Forces and potentials from energy bounds for ¹A₁′, ³E′ and ¹E′ in He₃H⁵⁺ (centred triangle, R = 2.5 bohr)

Two electrons move in the continuum around fixed nuclei: He(1), He(2) and He(3) form an equilateral triangle, at a distance R from H at its centre, where R = 2.5. In atomic units Ĥ = h₁ + h₂ + 1/r₁₂, with h = −∇²/2 − 1/r_H − 2/r_He(1) − 2/r_He(2) − 2/r_He(3). Energies omit the nuclear repulsion, 3·2/2.5 + 3·4/4.33 ≈ 5.171. The point group is D3h, with H at (0, 0, 0), He(1) at (2.50, 0, 0), He(2) at (−1.25, 2.17, 0) and He(3) at (−1.25, −2.17, 0). In each of the sectors ¹A₁′ (totally symmetric), ³E′ (transforming like x) and ¹E′, the levels are E₀ ≤ E₁ ≤ …, with each multiplet counted once. What does an enclosure of E₀ prove about the exact state?

Bounds are rounded outwards (lower ones and ρ down, upper ones up), and the factor 2λ + 2c − s is rounded up. Relative widths come from the printed numbers.

Certified lower bounds on the levels of h include −3.378 (1a₁′), −3.336 (1e′), −2.704 (2a₁′) and −1.985 (2e′). Their sums bound the levels of Ĥ, as the repulsion is positive. Bazley's projection, 1/r₁₂ ≥ (Q r₁₂ Q)⁻¹ with Q spanned by the pairs of 31 orbitals, restores part of it:

sector | some low configurations without repulsion | Bazley's E₀ ≥ | Bazley's E₁ ≥
¹A₁′ | (1a₁′)² −6.756, (1e′)² −6.672, 1a₁′ 2a₁′ −6.082 | −6.481 | −5.835
³E′ | 1a₁′ 1e′ −6.714, 1e′ 2a₁′ −6.040, 1a₁′ 2e′ −5.363 | −6.468 | −5.668
¹E′ | 1a₁′ 1e′ −6.714, (1e′)² −6.672, 1e′ 2a₁′ −6.040 | −6.446 | −5.838

A normalized ψ of K correlated Gaussians has λ = ⟨Ĥ⟩ and r = (Ĥ − λ)ψ. Even with half its kinetic energy, h is certified to stay above −7.5. So with T the electrons' kinetic energy and any s > 0, Ĥ + c ≥ (T + s)/2 for c = 15 + s/2. Given ρ ≤ E₁ and μ ≥ ⟨r|(Ĥ + c)⁻¹|r⟩, the weighted Temple inequality bounds λ − E₀ by ε = μ(ρ + c)/(ρ − λ). Where Bazley's bound on E₀ is closer, ε is the distance to that. The part χ of ψ orthogonal to the exact state lies above ρ and has ⟨χ|Ĥ − E₀|χ⟩ ≤ ε, so ‖χ‖² ≤ b = ε/(ρ − λ) and ⟨χ|T|χ⟩ ≤ τ = 2ε + (2λ + 2c − s)b. By hydrogen's inequality ⟨χ|1/r|χ⟩ ≤ ‖χ‖‖∇χ‖, its 1/r₁₂ is at most √(bτ), and its Σ1/r over both electrons twice that. For an operator A ≥ 0, √⟨A⟩ obeys the triangle inequality, so the exact mean lies between the two values (√⟨ψ|A|ψ⟩ ± √⟨χ|A|χ⟩)², once the larger is divided by 1 − b. Each step is rounded outwards, with μ covering the rounding of λ, and each ± has one more unit in its last digit for the rounding of the root before it. Each Σ1/r is averaged over equivalent centres.

¹A₁′ has ρ = −5.835, s = 5 and c = 17.5. Some smaller bases give:

K | λ | μ | ε | b | τ | √(T in ψ) ± √τ | exact T
32 | −6.47574 | 0.000285 | 0.00519 | 0.00811 | 0.149 | 1.926 ± 0.388 | [2.3, 5.4]
64 | −6.475872 | 2.81×10⁻⁵ | 0.000512 | 0.000799 | 0.0147 | 1.926 ± 0.123 | [3.25, 4.21]
128 | −6.4758836 | 3.08×10⁻⁶ | 0.0000561 | 8.76×10⁻⁵ | 0.00161 | 1.9256 ± 0.0403 | [3.55, 3.87]

At K = 256 (140 s), λ = −6.47588475 and μ = 5.00×10⁻⁷. Rounding up, ε = 0.00000911, b = 0.00000911/0.64088475 = 1.43×10⁻⁵, τ = 2·0.00000911 + 17.05·1.43×10⁻⁵ = 0.000263 and √(bτ) = 6.14×10⁻⁵.

A | mean in ψ | its root ± √(bound in χ) | exact mean | relative width
T | 3.70776 | 1.9256 ± 0.0164 | [3.64, 3.78] | 3.8%
1/r₁₂ | 0.249372 | 0.49937 ± 0.00785 | [0.241, 0.258] | 6.8%
Σ1/r_H | 0.88794 | 0.9423 ± 0.0112 | [0.866, 0.910] | 5.0%
Σ1/r_He(1) | 1.59084 | 1.2613 ± 0.0112 | [1.562, 1.620] | 3.6%

³E′ has ρ = −5.668, s = 5 and c = 17.5. Some smaller bases give:

K | λ | μ | ε | b | τ | √(T in ψ) ± √τ | exact T
32 | −6.46252 | 0.000638 | 0.00548 | 0.00690 | 0.129 | 1.951 ± 0.361 | [2.5, 5.4]
64 | −6.46278 | 7.70×10⁻⁵ | 0.00115 | 0.00145 | 0.0271 | 1.951 ± 0.166 | [3.1, 4.5]
128 | −6.462815 | 7.55×10⁻⁶ | 0.000113 | 0.000143 | 0.00267 | 1.9506 ± 0.0518 | [3.60, 4.02]

At K = 256 (130 s), λ = −6.4628185 and μ = 1.11×10⁻⁶. Rounding up, ε = 0.0000166, b = 0.0000166/0.7948185 = 2.09×10⁻⁵, τ = 2·0.0000166 + 17.08·2.09×10⁻⁵ = 0.000391 and √(bτ) = 9.04×10⁻⁵.

A | mean in ψ | its root ± √(bound in χ) | exact mean | relative width
T | 3.80483 | 1.9506 ± 0.0199 | [3.72, 3.89] | 4.5%
1/r₁₂ | 0.244780 | 0.49475 ± 0.00952 | [0.235, 0.255] | 8.2%
Σ1/r_H | 0.86858 | 0.9320 ± 0.0136 | [0.843, 0.895] | 6.0%
Σ1/r_He(1) | 1.60731 | 1.2678 ± 0.0136 | [1.573, 1.643] | 4.4%

¹E′ has ρ = −5.838, s = 5 and c = 17.5. Some smaller bases give:

K | λ | μ | ε | b | τ | √(T in ψ) ± √τ | exact T
32 | −6.44083 | 0.000245 | 0.00474 | 0.00787 | 0.145 | 1.985 ± 0.382 | [2.5, 5.7]
64 | −6.440944 | 2.75×10⁻⁵ | 0.000532 | 0.000883 | 0.0162 | 1.985 ± 0.129 | [3.4, 4.5]
128 | −6.4409555 | 2.85×10⁻⁶ | 0.0000552 | 9.16×10⁻⁵ | 0.00168 | 1.9853 ± 0.0411 | [3.77, 4.11]

At K = 256 (130 s), λ = −6.4409565 and μ = 6.81×10⁻⁷. Rounding up, ε = 0.0000132, b = 0.0000132/0.6029565 = 2.19×10⁻⁵, τ = 2·0.0000132 + 17.12·2.19×10⁻⁵ = 0.000402 and √(bτ) = 9.39×10⁻⁵.

A | mean in ψ | its root ± √(bound in χ) | exact mean | relative width
T | 3.94146 | 1.9853 ± 0.0202 | [3.86, 4.03] | 4.3%
1/r₁₂ | 0.241109 | 0.49103 ± 0.00971 | [0.231, 0.251] | 8.3%
Σ1/r_H | 0.84166 | 0.9174 ± 0.0139 | [0.816, 0.868] | 6.2%
Σ1/r_He(1) | 1.63031 | 1.2768 ± 0.0139 | [1.594, 1.666] | 4.4%

The total energy E is E₀ ∈ [λ − ε, λ] plus the centres' own [5.1712, 5.1713]. The virial theorem gives the force on a uniform stretch, −R dE/dR = E + ⟨T⟩:

state | E | E + ⟨T⟩ | dE/dR | the frame tends to
¹A₁′ | [−1.3047, −1.3045] | [2.3353, 2.4755] | [−0.991, −0.934] | expand
³E′ | [−1.2917, −1.2915] | [2.4283, 2.5985] | [−1.040, −0.971] | expand
¹E′ | [−1.2698, −1.2696] | [2.5902, 2.7604] | [−1.105, −1.036] | expand

The exact means are ordered (with chains of overlapping ones in braces) as follows.
T: {¹A₁′, ³E′, ¹E′}, where ¹A₁′ lies below ¹E′
1/r₁₂: {¹E′, ³E′, ¹A₁′}
Σ1/r_H: {¹E′, ³E′, ¹A₁′}
Σ1/r_He(1): {¹A₁′, ³E′, ¹E′}